A Landau-level droplet of nine spin-polarized fermions at L = 76 with Coulomb repulsion: bounds from smaller clusters

Nine spin-polarized fermions in the plane are restricted to one Landau level, with orbitals of angular momentum 0, 1, 2, … and total angular momentum L = 76, which leaves 13,338 states. A pair of relative angular momentum m (odd) has the energy V_m = (2m − 1)!!/(2m)!!, which is 1/r in the lowest level, scaled. Bound the least interaction energy E.

Bounds are rounded outwards (lower ones down, upper ones up), the certificate's constant down, and the first term of each S(x) up. Gaps come from the printed numbers.

The energy is Σ V_m n_m, where n_m ≥ 0 is the mean number of pairs with that m, so conditions on the n_m bound it from below. The m of the 36 pairs sum to 9/2 times the part of L that isn't in the centre of mass, so Σ m n_m ≤ 9·76/2 = 342, a mean m ≤ 19/2. The optimum, on the convex hull of V_m, is n₉ = 27 and n₁₁ = 9, with V₉ ≈ 0.1855 and V₁₁ ≈ 0.1682, so E ≥ 27·0.1855 + 9·0.1682 → 6.52.

The guiding-centre structure factor at wave number √x is a mean square. Averaged over directions, that says S(x) = 4.5 exp(x/2) + Σ n_m L_m(x) ≥ 0, with Laguerre's L_m. With the first term rounded up, that optimum has S(0.4) ≈ 5.5 + 27·(−0.492) + 9·(−0.445) ≈ −11.8. Imposing it at 19 points up to x = 5 gives 7.80, at n₃ ≈ 12.08, n₅ ≈ 4.62, n₁₁ ≈ 10.23, n₁₇ ≈ 1.14 and n₁₉ ≈ 7.94 (rounded afterwards). The rounded certificate is V_m ≥ 0.3598 − 0.0119 m + 0.163 L_m(0.4) + 0.0216 L_m(1.2) + 0.00169 L_m(1.5) for m = 1, 3, …, 75, so E ≥ 36·0.3598 − 0.0119·342 − 0.163·5.5 − 0.0216·8.2 − 0.00169·9.53 ≥ 7.79. The unrounded certificate, which isn't printed, proves the stronger 7.80.

Clusters give another bound. Let e_k(M) be the least energy of k particles with angular momentum M. Any k of the nine have the same energy per pair as the whole, and a mean internal M ≤ 76(k − 1)/8, so the lower convex hull of e_k over all M ≤ 76 bounds that energy. Only M near the mean are listed, but the hull also takes in the others, bounded by diagonalization or by the hull for k − 1.
k = 3, mean M ≤ 19: for M = 14 to 24, e₃ ≥ 0.6823, 0.6234, 0.6234, 0.6117, 0.5682, 0.5682, 0.5597, 0.5255, 0.5255, 0.5188, 0.4912. The hull rests on M = 18 and 21, so E ≥ (36/3)·[(2/3)·0.5682 + (1/3)·0.5255] ≥ 6.64.
k = 4, mean M ≤ 57/2: for M = 24 to 33, e₄ ≥ 1.305, 1.2838, 1.219, 1.219, 1.2018, 1.1857, 1.1322, 1.1322, 1.1183, 1.1052. The hull rests on M = 26 and 30, so E ≥ (36/6)·[(3/8)·1.219 + (5/8)·1.1322] ≥ 6.98.

From above, the best single configuration, in the orbitals 0, 6, 7, 8, 9, 10, 11, 12, 13, has n₁, n₃, …, n₁₅ ≈ 4.12, 5.30, 5.32, 3.71, 2.51, 2.24, 2.56, 2.77 and, from all its unrounded n_m, E ≤ 8.40. Diagonalization gives 2.37, 8.08, 4.42, 3.32, 3.28, 3.01, 2.49, 2.13 and E ≤ 8.17.
bound | largest matrix | E ≥ | gap/8.17 | time
pairs | 1 | 6.52 | 20% | –
pairs and S(x) | 1 | 7.80 | 4.5% | 70 ms
k = 3 | 48 | 6.64 | 19% | 20 ms
k = 4 | 411 | 6.98 | 15% | 0.2 s

For L = 73 to 78, the best of these methods, rerun at each L, put E in [7.96, 8.33], [7.91, 8.32], [7.85, 8.24], [7.80, 8.17], [7.75, 8.15], [7.69, 8.04].